The dipole moment μ_z of 3-methylindole from energy bounds alone

3-Methylindole, C₉H₉N, has the SMILES Cc1c[nH]c2ccccc12, whose order numbers its heavy atoms. Its heavy atoms are held planar, with these (x, y, z) in Å and their images under x → −x: C1 (0, −1.27, −2.45), C2 (0, −0.14, −1.47), C3 (0, 1.20, −1.75), N4 (0, 1.94, −0.58), C5 (0, 1.07, 0.50), C6 (0, 1.32, 1.87), C7 (0, 0.22, 2.73), C8 (0, −1.09, 2.23), C9 (0, −1.34, 0.86), C10 (0, −0.25, −0.03), H on C1 (0.88, −1.92, −2.33), H on C1 (0, −0.90, −3.49). The other hydrogens lie on the outer bisectors, with C–H = 1.09 Å and N–H = 1.01 Å. π means odd in x. Ĥ is the Coulomb Hamiltonian of 6 of its 12 valence π electrons (64 electrons in all are frozen) in 8 orbitals: π₄² π₅² π₆² of Hartree–Fock (RHF) in 6-31G, and the 5 virtual π combinations closest to the STO-3G space. Its rounded integrals define a finite-basis problem, not the continuum one. Energies are in mEh, with totals counted from E(RHF) = −400.356 Eh. The Fock levels are π₄ −370, π₅ −298 (28% on C8), π₆ −273 (22% on C2), π₇ 210 (23% on C9), π₈ 261 (31% each on C5 and C8), π₉ 334 (31% on C2), π₁₀ 477 (20% on C10) and π₁₁ 684 (47% each on C1 and H). Percentages are uncertified weights of orbitals on atoms (all H together) and, below, of vectors in excitations i → a of the RHF determinant (only the largest are listed).

ψ is the lowest of 1176 ¹A′ states (in Cs), and A is the dipole moment μ_z, Σqz over all charges q, about the centre of nuclear charge (in D). Operators are projected on these states. Enclose ⟨A⟩ in ψ from the concavity of the lowest energy of Ĥ + λA, using a sharp floor under the second level and these trial states, found anew at each λ in fixed orbitals: configuration interaction truncated by excitation rank. Bounds are rounded outwards. Widths are taken from the printed bounds; other table entries, intermediate steps and diagnostics use unrounded values.

As exceptions, the worked example's bounds on ⟨A⟩, its δ, each λ* and ratios quoted in the text come from the printed numbers. The Ritz bound U is rounded up, and Temple's L down.

Shell by shell, RHF gives 5.164 (frozen electrons) − 2×0.071 (π₄) − 2×3.816 (π₅) + 2×0.860 (π₆) ≈ −0.89. A's spectrum lies between A₋ = −47 and A₊ = 61. With ψ as a trial state, the lowest ¹A′ level of Ĥ + λ(A + 0.9) obeys E₀(λ) ≤ E₀(0) + λ(⟨A⟩ + 0.9). So ⟨A⟩ is enclosed by a Ritz bound U ≥ E₀(0) and Temple's L = E − σ²/(β − E) ≤ E₀(±λ), where E and σ are a trial state's mean energy and spread. β is the second level (at λ = 0, 50% π₅ → π₇) rounded down, and is proved by an untimed Cholesky factorization after lifting the lowest state. λ is in mEh per D.

CISDT (466 functions) has U = −50.8. At λ = 10, L = −63.98 − 49.165²/(187 + 63.98) ≈ −73.7, so ⟨A⟩ ≥ −0.9 + (−73.7 + 50.8)/10 ≈ −3.2. At λ = −10, L = −64.75 − 50.626²/(203 + 64.75) ≈ −74.4, so ⟨A⟩ ≤ −0.9 + (−50.8 + 74.4)/10 ≈ 1.5.
λ | E | σ | β | L | ⟨A⟩
−50 | −455.6 | 47.9 | −402 | −498.4 | ≤ 8.1
−20 | −106.4 | 42.6 | 126 | −114.3 | ≤ 2.3
−10 | −64.8 | 50.6 | 203 | −74.4 | ≤ 1.5
−5 | −54.5 | 52.7 | 216 | −64.8 | ≤ 1.9
−2 | −51.5 | 53.2 | 219 | −62.0 | ≤ 4.7
0 | −50.9 | 53.2 | 219 | −61.4 | –
2 | −51.3 | 52.9 | 218 | −61.7 | ≥ −6.4
5 | −53.9 | 51.9 | 213 | −64.1 | ≥ −3.6
10 | −64.0 | 49.2 | 187 | −73.7 | ≥ −3.2
20 | −108.4 | 40.4 | 71 | −117.5 | ≥ −4.3
50 | −530.6 | 56.1 | −428 | −561.3 | ≥ −11.2

Summed over excited states, the uncertified curvature −E₀″(0) is χ = 2×3.34²/368 (30% π₆ → π₈) + 2×4.12²/387 (48% π₅ → π₈) + 2×3.37²/398 (19% π₅ → π₉) + 2×1.92²/417 (40% π₆ → π₉) + … ≈ 0.261. If the uncertainty δ = U − L(0) = 10.6 and χ stayed constant, ±λ would give a width of 2δ/λ + χλ, which is least, 4.7, at λ* = √(21.2/0.261) ≈ 9.0. Of the actual 4.7, rounding aside, about 57% comes from curvature, 34% from the errors of L and the rest from the error of U.

For each trial space, trying round λ in a range set by λ*, the excitation gap and A's spread, and with the width in units of 0.0595, the distance from RHF's −0.8880 to the uncertified true −0.8285:
trial | dimension | ms each | δ | λ* | best λ tried | lower | upper | width
RHF | 1 | <0.1 | 200 | 39 | ±10 | −29 | 25 | 910
CISD | 136 | 1 | 14 | 10 | ±10 | −4.1 | 2.3 | 110
CISDT | 466 | 12 | 11 | 9.0 | ±10 | −3.2 | 1.5 | 79
CISDTQ | 901 | 87 | 0.31 | 1.5 | ±2 | −1.25 | −0.41 | 14
CISDTQ5 | 1126 | 170 | 0.14 | 1.0 | ±1 | −1.10 | −0.55 | 9.2

From CISDT to CISDTQ5, δ shrinks 79-fold and the width 8.5-fold. Every interval contains the RHF value, −0.888, so the direction of the correlation shift is not decided. ⟨A⟩ is negative, as CISDTQ is the first to prove. Of the uncertified shift, 0.059, changes of occupation (chiefly π₄ −0.036, π₅ −0.042, π₆ −0.058, π₇ +0.057 and π₈ +0.038) supply −0.109. The other 0.168 is off-diagonal, A_pq times the density matrix, with its largest terms from π₆–π₈ (2×3.32×0.00871 ≈ 0.058), π₄–π₆ (2×6.34×0.00349 ≈ 0.044) and π₅–π₇ (2×3.80×(−0.00487) ≈ −0.037).